TM gap above band 3 of a hexagonal photonic crystal of round rods, with plane group p6

Light in the plane of an infinite crystal obeys −∇²E = (2πν)² εE, for the field perpendicular to the plane, where ν is 1 over the vacuum wavelength. The cell is spanned by two unit vectors 120° apart. With centres in fractional coordinates, ε = 12 in discs of radius 0.06 centred at (0.15, 49/60), (11/60, 1/3), (1/3, 0.15), (2/3, 0.85), (49/60, 2/3) and (0.85, 11/60); and ε = 1 elsewhere. Bound max ν₃(k) and min ν₄(k) over the Brillouin zone.

Bounds, including that on |k|, are rounded outwards (lower ones down, upper ones up). So are the percentages that bound gap/midgap, which come from the printed bounds on ν.

Wave vectors are listed in the reciprocal basis, so exp(2πi G·r) is periodic for integers G = (h, j), and |G|² = (4/3)[h² + hj + j²]. The discs fill f = 6×π×0.06²/(√3/2) ≈ 0.07836 of the cell. So ε has mean 1.862 and Fourier coefficients 11 × f F S, where F = 2J₁(x)/x at x = 2π|G| × radius, and S is the mean of exp(−2πi G·r) over the centres. These are the first few, with each entry calculated from unrounded values:

G | G² | x | F | S | coefficient
(1, 0) | 4/3 | 0.44 | 0.976 | 0.165 | 0.139
(1, 1) | 4 | 0.75 | 0.931 | −0.337 | −0.270
(2, 0) | 16/3 | 0.87 | 0.908 | −0.493 | −0.386
(1, 2) | 28/3 | 1.15 | 0.843 | 0.042 | 0.031
(2, 1) | 28/3 | 1.15 | 0.843 | 0.280 | 0.204
(3, 0) | 12 | 1.31 | 0.801 | −0.301 | −0.208
(2, 2) | 16 | 1.51 | 0.741 | 0.957 | 0.611

Write [g] for a function's matrix in the kept plane waves. Ritz's method, with [ε], gives upper bounds. By Cauchy–Schwarz, multiplication by a positive g is at least the operator that is [1/g]⁻¹ on those waves and 0 on the rest. Apply that to g = c − ε, with a constant c > 12. The omitted waves then decouple and see ε = c. So replacing [ε] by c − [1/g]⁻¹ gives lower bounds, so long as each omitted wave has |k + G|² ≥ cν².

Symmetry and time reversal leave 1/6 of the zone, a triangle with corners Γ = (0, 0), K′ = (2/3, −1/3) and K = (1/3, 1/3). There |k| ≤ 0.667, so c = (least omitted |G| − 0.667)²/0.83², rounded down, serves up to ν = 0.83. Where a coarse search puts the edges:

waves | next G² | c | ν₃ at Γ | ν₄ at M = (1/2, 0) | time
13 | 16/3 | 3.91 | ≤ 0.709, no lower bound | ≤ 0.771, no lower bound | 4 ms
43 | 52/3 | 17.7 | [0.557, 0.679] | [0.613, 0.728] | 10 ms
121 | 48 | 56.9 | [0.647, 0.660] | [0.697, 0.709] | 33 ms
349 | 388/3 | 166 | [0.6546, 0.6569] | [0.7039, 0.7060] | 0.3 s

With 349 waves, the symmetry points and corners have:

k | vacuum ν² | ν₃ | ν₄
Γ | 0, 4/3 (×6) | [0.654, 0.657] | [0.759, 0.762]
M = (1/2, 0) | 1/3 (×2), 1 (×2) | [0.619, 0.622] | [0.703, 0.706]
K′ | 4/9 (×3), 16/9 (×3) | [0.481, 0.483] | [0.772, 0.776]

The quadratic form is convex in k. So on a triangle, the top Ritz value in the centre's three lowest states is greatest at a corner, and bounds ν₃ from above. Five triangles give ν₃ ≤ 0.7010:

corners | its ν there
Γ, (1/3, −1/6), (1/6, 1/6) | 0.6953, 0.6481, 0.6480
(1/6, 1/6), (1/3, −1/6), (1/3, 1/12) | 0.6256, 0.6690, 0.6182
(1/6, 1/6), (1/3, 1/12), K | 0.6083, 0.6180, 0.4919
(1/3, −1/6), (1/2, 0), K | 0.7010, 0.6292, 0.5587
(1/3, −1/6), K′, (1/2, 0) | 0.6113, 0.4947, 0.6534

For ν₄, take the lower-bound form, replace it by its tangent in k at the centre, and add a large penalty, of rank three, on its own three lowest states there. The least eigenvalue is then at most ν₄², and concave in k, so it's least at a corner. Five triangles give ν₄ ≥ 0.6701, as the worst cell keeps the better bound that the same test gave on a larger cell, from which it was cut:

corners | its ν there | bound kept from a larger cell
Γ, (1/3, −1/6), (1/6, 1/6) | 0.7404, 0.6974, 0.6975 | –
(1/6, 1/6), (1/3, −1/6), K | 0.7306, 0.6302, 0.7446 | 0.6701 on Γ, (1/3, −1/6), K
(1/3, −1/6), (1/2, 0), (1/3, 1/12) | 0.7133, 0.6960, 0.6932 | –
(1/3, −1/6), K′, (1/2, 0) | 0.7241, 0.7638, 0.6745 | –
(1/3, 1/12), (1/2, 0), K | 0.7144, 0.6812, 0.7614 | –

Now bisect the worst cell repeatedly, each half keeping its parent's bound if that is better.

triangles | max ν₃ ≤ | min ν₄ ≥ | gap/midgap ≥ | time
1 + 1 | 0.7535 | 0.6423 | not proved | 0.1 s
5 + 5 | 0.7010 | 0.6701 | not proved | 0.7 s
20 + 20 | 0.6573 | 0.6948 | 5.5% | 3.0 s
80 + 80 | 0.6569 | 0.7039 | 6.9% | 12 s

So 0.6569 < ν < 0.7039 has no TM mode. Conversely ν₃ ≥ 0.6546 at Γ and ν₄ ≤ 0.7060 at M = (1/2, 0), which encloses both edges and limits the ratio to 7.6%. Before rounding, the cutoff's uncertainty in those two levels makes up nearly all of the enclosures' combined width. Those two Ritz states hold 79% and 69% of their electric energy where ε = 12.

TE modes fill this gap: band 2 runs from below 0.546 at M = (1/2, 0) to above 0.829 at Γ.

With 151 waves and other sizes:

radius | max ν₃ | min ν₄
0.045 | [0.754, 0.777] | [0.791, 0.810]
0.055 | [0.678, 0.694] | [0.725, 0.740]
0.065 | [0.615, 0.627] | [0.667, 0.678]
0.075 | [0.564, 0.574] | [0.618, 0.627]